Bounds on ground-state correlations in the t–J model on a chain with triangles, four-rings and five sites per cell at n = 3/10

Spin-½ electrons move on an infinite one-dimensional lattice with sites A, B, C, D and E in each cell, and the operators c are projected so that no site is doubly occupied. Each cell's bonds, with the far end's cell offset in brackets, are of four types:
  α: A–C, C–E
  β: A–E
  γ: B–C, B–C(1)
  δ: B–D, D–B(1)
Coordination numbers are 2 for A, D and E, and 4 for B and C.

  H = Σ_bonds [−t T_ij + J(S_i·S_j − (1/4) n_i n_j)],

with T_ij = Σ_σ (c†_iσ c_jσ + h.c.), n_i = n_i↑ + n_i↓ and S_i the spin at i. Here t = 1 and J = 0.4. There are n = 3/10 electrons per site, or 3/2 per cell, and e is the ground-state energy per site. What can be proved about ⟨S(A0)·S(E0)⟩ and ⟨n(B0) n(C1)⟩ and about other local means, in any ground state averaged over the translations and point symmetries of H? Sites are named by position, so B1 is site B of cell 1.

Bounds and proved ranges are rounded outwards (lower ends down, upper ends up). Percentages and ratios come from the printed numbers.

Averaging also over spin rotations changes none of the means bounded here. The state's expectation values (moments) have the given density, and obey four more kinds of constraint. Minimizing and maximizing a mean over all symmetric moments that do so is a semidefinite program, whose dual certifies the range.

Positivity: ⟨O†O⟩ ≥ 0 for every O on one bond, and for all linear combinations of the following. Operators are taken from windows: those of radius 0 to 2, counted in bonds, around the sites B0 D0 A1 B1 C1 E1 hold 6, 10 and 16 sites. The largest supplies c_i. That of radius 0 supplies S_i; n_i; c†_i c_j; c_i c_j; ñ_i c_j; S_i c_j; S_i S_j; S_i c_l; ñ_i c_l. Here a pair i, j is a bond; l is two bonds from i; ñ_i = n_i − 2/3. Adjoints and all spin components are included. Positivity is also imposed for all O on the sites B0 D0 A1 C1 E1. These involve 609 moments and give e ≥ −0.7211.

Energy: a ground state lies below every trial state. Uncorrelated sites, filled at random, have energy about −0.0126. A Fermi sea with one fixed spin direction on each site (a net spin of 0.15 per site) gives e ≤ −0.6456. Matrix-product states of bond dimension 16, 40 and 100 give e ≤ −0.6893, −0.6915 and −0.6919. So the moments' energy is held below −0.6919.

Stationarity: ⟨[H, O]⟩ = 0 for every number-conserving O. A search among O of low degree gave 13 independent equations with no new moments, raising the bound to −0.7196. Of three simple examples, the two most violated without stationarity follow. We write S_ij = ½ c†_i σ c_j + h.c. (σ being the Pauli matrices).
O = Σ_σ c†_iσ c_jσ − h.c., with i = C0, j = A0, gives after merging equivalent terms
  −2⟨n(A0)⟩ + 2⟨n(C0)⟩ − 2⟨T(A0,B0)⟩ + ⟨T(A0,C0)⟩ − ⟨T(A0,E0)⟩ − 0.2⟨n(B0) T(A0,C0)⟩ + ⟨n(C0) T(A0,B0)⟩ + 0.8⟨S(B0)·S(A0,C0)⟩ − 4⟨S(C0)·S(A0,B0)⟩ − 0.5⟨n(A0) T(C0,E0)⟩ + 0.5⟨n(C0) T(A0,E0)⟩ + 2⟨S(A0)·S(C0,E0)⟩ − 2⟨S(C0)·S(A0,E0)⟩ = 0.
From the best trial state's unrounded means these terms are about −0.538, 0.786, −0.557, 0.567, −0.523, −0.037, 0.055, −0.057, 0.251, −0.014, 0.034, −0.043 and 0.076, which cancel to three decimals. Without stationarity, the moments found at the lowest and highest ⟨S(A0)·S(E0)⟩ make it −0.21 and −0.04.
O = Σ_σ c†_iσ c_jσ − h.c., with i = D1, j = B1, gives after merging equivalent terms
  −2⟨n(B1)⟩ + 2⟨n(D1)⟩ + ⟨T(C1,D1)⟩ − ⟨T(B1,B2)⟩ + ⟨T(D1,C2)⟩ + ⟨T(D0,D1)⟩ − 0.5⟨n(B1) T(C1,D1)⟩ + 0.1⟨n(C1) T(B1,D1)⟩ + 2⟨S(B1)·S(C1,D1)⟩ − 0.4⟨S(C1)·S(B1,D1)⟩ − 0.1⟨n(B1) T(D1,B2)⟩ + 0.5⟨n(D1) T(B1,B2)⟩ + 0.4⟨S(B1)·S(D1,B2)⟩ − 2⟨S(D1)·S(B1,B2)⟩ − 0.5⟨n(B1) T(D1,C2)⟩ + 0.1⟨n(C2) T(B1,D1)⟩ + 2⟨S(B1)·S(D1,C2)⟩ − 0.4⟨S(C2)·S(B1,D1)⟩ + 0.1⟨n(D0) T(B1,D1)⟩ − 0.5⟨n(B1) T(D0,D1)⟩ − 0.4⟨S(D0)·S(B1,D1)⟩ + 2⟨S(B1)·S(D0,D1)⟩ = 0.
Without stationarity, the moments found at the lowest and highest ⟨S(A0)·S(E0)⟩ make it 0.05 and 0.07.

Stability: the state is a ground state of H − μN for some chemical potential μ, so ⟨O†[H − μN, O]⟩ ≥ 0. This is imposed for linear combinations of one-site operators from the window of radius 0. Since μ is unknown, they have to conserve N. For Hermitian O it is the sum rule ⟨[O, [H, O]]⟩ ≥ 0:
  O = n(A0) gives ⟨T(A0,C0)⟩ + ⟨T(A0,E0)⟩ ≥ 0;
  O = Sᶻ(A0) gives 0.25⟨T(A0,C0)⟩ − (4/15)⟨S(A0)·S(C0)⟩ + 0.25⟨T(A0,E0)⟩ − (4/15)⟨S(A0)·S(E0)⟩ ≥ 0.

The table has the proved ranges as constraints are added, and then as some are weakened again.
constraints | ⟨S(A0)·S(E0)⟩ | ⟨n(B0) n(C1)⟩ | seconds
single bonds and energy | −0.304 to 0.094 | 0.000 to 0.380 | 0.1
positivity and energy | −0.055 to 0.012 | 0.033 to 0.225 | 4
+ stationarity | −0.042 to 0.010 | 0.061 to 0.174 | 4
+ stability | −0.042 to 0.010 | 0.061 to 0.174 | 4
all four, with the mean-field ceiling −0.6456 | −0.087 to 0.028 | 0.028 to 0.227 | 4
no energy ceiling | −0.376 to 0.124 | 0.000 to 0.514 | 4
no energy ceiling and no stability | −0.380 to 0.129 | 0.000 to 0.521 | 4
For ⟨S(A0)·S(E0)⟩, stationarity narrows the range by 22%. With no ceiling it is 9.6 times as wide. For ⟨n(B0) n(C1)⟩, stationarity narrows the range by 41%. With no ceiling it is 4.5 times as wide.

With all constraints, the proved ranges are these, beside uncertified values.
mean | bonds apart | proved range | best trial state | mean field
⟨n(D0)⟩ | 0 | 0.143 to 0.313 | 0.208 | 0.213
⟨n(C0)⟩ | 0 | 0.330 to 0.454 | 0.393 | 0.364
⟨n(A0)⟩ | 0 | 0.199 to 0.328 | 0.269 | 0.312
⟨n(B0)⟩ | 0 | 0.282 to 0.468 | 0.361 | 0.298
⟨T(B0,C1)⟩ | 1 | 0.277 to 0.564 | 0.420 | 0.306
⟨T(B0,D0)⟩ | 1 | 0.341 to 0.579 | 0.432 | 0.408
⟨T(A0,E0)⟩ | 1 | 0.383 to 0.642 | 0.523 | 0.624
⟨T(A0,C0)⟩ | 1 | 0.419 to 0.653 | 0.567 | 0.588
⟨S(A0)·S(E0)⟩ | 1 | −0.042 to 0.010 | −0.006 | 0.000
⟨S(B0)·S(D0)⟩ | 1 | −0.057 to 0.013 | −0.013 | 0.006
⟨S(B0)·S(C1)⟩ | 1 | −0.110 to 0.005 | −0.044 | 0.021
⟨S(A0)·S(C0)⟩ | 1 | −0.054 to 0.007 | −0.019 | 0.007
⟨n(B0) n(C1)⟩ | 1 | 0.061 to 0.174 | 0.111 | 0.085
⟨n(A0) n(C0)⟩ | 1 | 0.000 to 0.081 | 0.034 | 0.027
⟨n(B0) n(D0)⟩ | 1 | 0.000 to 0.098 | 0.035 | 0.022
⟨n(A0) n(E0)⟩ | 1 | 0.000 to 0.056 | 0.008 | 0.000

The sign of the spin correlation is left open for ⟨S(A0)·S(E0)⟩, ⟨S(B0)·S(D0)⟩, ⟨S(B0)·S(C1)⟩ and ⟨S(A0)·S(C0)⟩. The ranges prove, for instance, ⟨n(C0)⟩ > ⟨n(D0)⟩, ⟨n(C0)⟩ > ⟨n(A0)⟩ and ⟨n(B0) n(C1)⟩ > ⟨n(A0) n(E0)⟩. They exclude the mean-field value of ⟨S(B0)·S(C1)⟩. The energy itself is known to 4.1% of the 0.6793 gained over the uncorrelated sites: −0.7196 ≤ e ≤ −0.6919.